Particular solutions in a convex heptagon

The vertices are A(0, 0), B(2, 0), C(3, 1), D(3, 2), E(2, 3), F(1, 3) and G(0, 1), anticlockwise. Enclose the lowest eigenvalues of the continuum −∇² with hard walls.

Bounds are rounded outwards (lower ones down, upper ones up), and the relative error ε is rounded up.

In polar coordinates about a corner, with θ = 0 on the next side and continuous across the polygon, write [ν] = J_ν(1.66r) sin νθ. If ν is a multiple of 180°/angle, this vanishes on both adjacent sides. The sum u of the terms below solves −∇²u = 1.66²u exactly, and is fitted to be small on the walls. Every fit starts from an accurate finite-element estimate of the level.

corner | angle | terms | r, θ at (1.6, 1.4) | value there
A | 90° | −7.74[2] | 2.126, 41.2° | −3.490
B | 135° | 2.97[4/3] + 1.09[8/3] | 1.456, 60.9° | 1.666
C | 135° | 0.35[4/3] − 0.85[8/3] | 1.456, 74.1° | 0.255
D | 135° | 0.92[4/3] + 2.42[8/3] | 1.523, 68.2° | 0.463
E | 135° | 1.7[4/3] + 1[8/3] | 1.649, 76.0° | 0.708
F | 116.57° | −0.41[1.544] + 4.68[3.088] | 1.709, 47.1° | 0.494
G | 153.43° | 0.39[1.173] − 2.24[2.346] − 3.98[3.519] | 1.649, 104.0° | 0.906

side | u at its midpoint, corner by corner | proved bound on its size along the side
AB | 0.320 − 0.873 − 0.525 + 1.807 − 0.712 = 0.017 | 0.035
BC | −0.897 − 0.375 − 0.410 + 0.117 + 1.578 = 0.013 | 0.024
CD | 0.850 + 0.554 + 0.009 − 1.885 + 0.486 = 0.014 | 0.021
DE | 1.665 + 0.503 − 0.126 − 0.972 − 1.051 = 0.019 | 0.027
EF | 0.850 − 0.521 − 0.355 + 0.567 − 0.526 = 0.015 | 0.029
FG | −1.703 − 0.160 − 0.014 + 0.953 + 0.918 = −0.006 | 0.036
GA | 0.022 + 0.173 − 0.355 − 0.329 + 0.507 = 0.018 | 0.023

On the disc of radius 1.25 about (1.6, 1.4), the angular mean of u is 1.002 J₀(1.66r), whose square integrates to 1.002²π×1.25²(J₀² + J₁²), with J₀ = 0.181 and J₁ = 0.571 at the rim. So ‖u‖ ≥ 1.32. Then ε = (wall maximum)√area/‖u‖ ≤ 0.036√7/1.32 ≤ 0.073, and Moler–Payne puts a level between 1.66²/(1 ± ε), in [2.56, 2.98]. It is λ₁, since finite elements prove λ₂ ≥ 6.17. Longer sums, with the wavenumber refitted, give:

terms | relative error ε | lower | upper | time
16 | 0.047 | 2.65 | 2.92 | 0.1 s
24 | 0.0049 | 2.767 | 2.795 | 0.2 s
32 | 6.9×10⁻⁵ | 2.78127 | 2.78167 | 0.3 s
40 | 1.2×10⁻⁵ | 2.781436 | 2.781503 | 0.3 s
48 | 1.3×10⁻⁶ | 2.7814657 | 2.7814731 | 0.3 s

With one corner left out and all 32 terms placed at the others, ε is 0.025 without B (ν = 4/3), 0.019 without G (ν = 1.173), 0.018 without C (ν = 4/3), 0.017 without D (ν = 4/3), 0.016 without E (ν = 4/3), 0.0095 without F (ν = 1.544) and 0.00085 without A (ν = 2).

Higher levels are enclosed in the same way, and numbered by finite-element bounds on their neighbours.

level | the one before ≤ | the next ≥ | ε, 48 terms | enclosure
2 | 2.79 | 7.56 | 3.7×10⁻⁶ | 6.219179 to 6.219226
3 | 6.22 | 11.1 | 4.4×10⁻⁶ | 7.633190 to 7.633258
4 | 7.64 | 12.0 | 9.8×10⁻⁶ | 11.26089 to 11.26112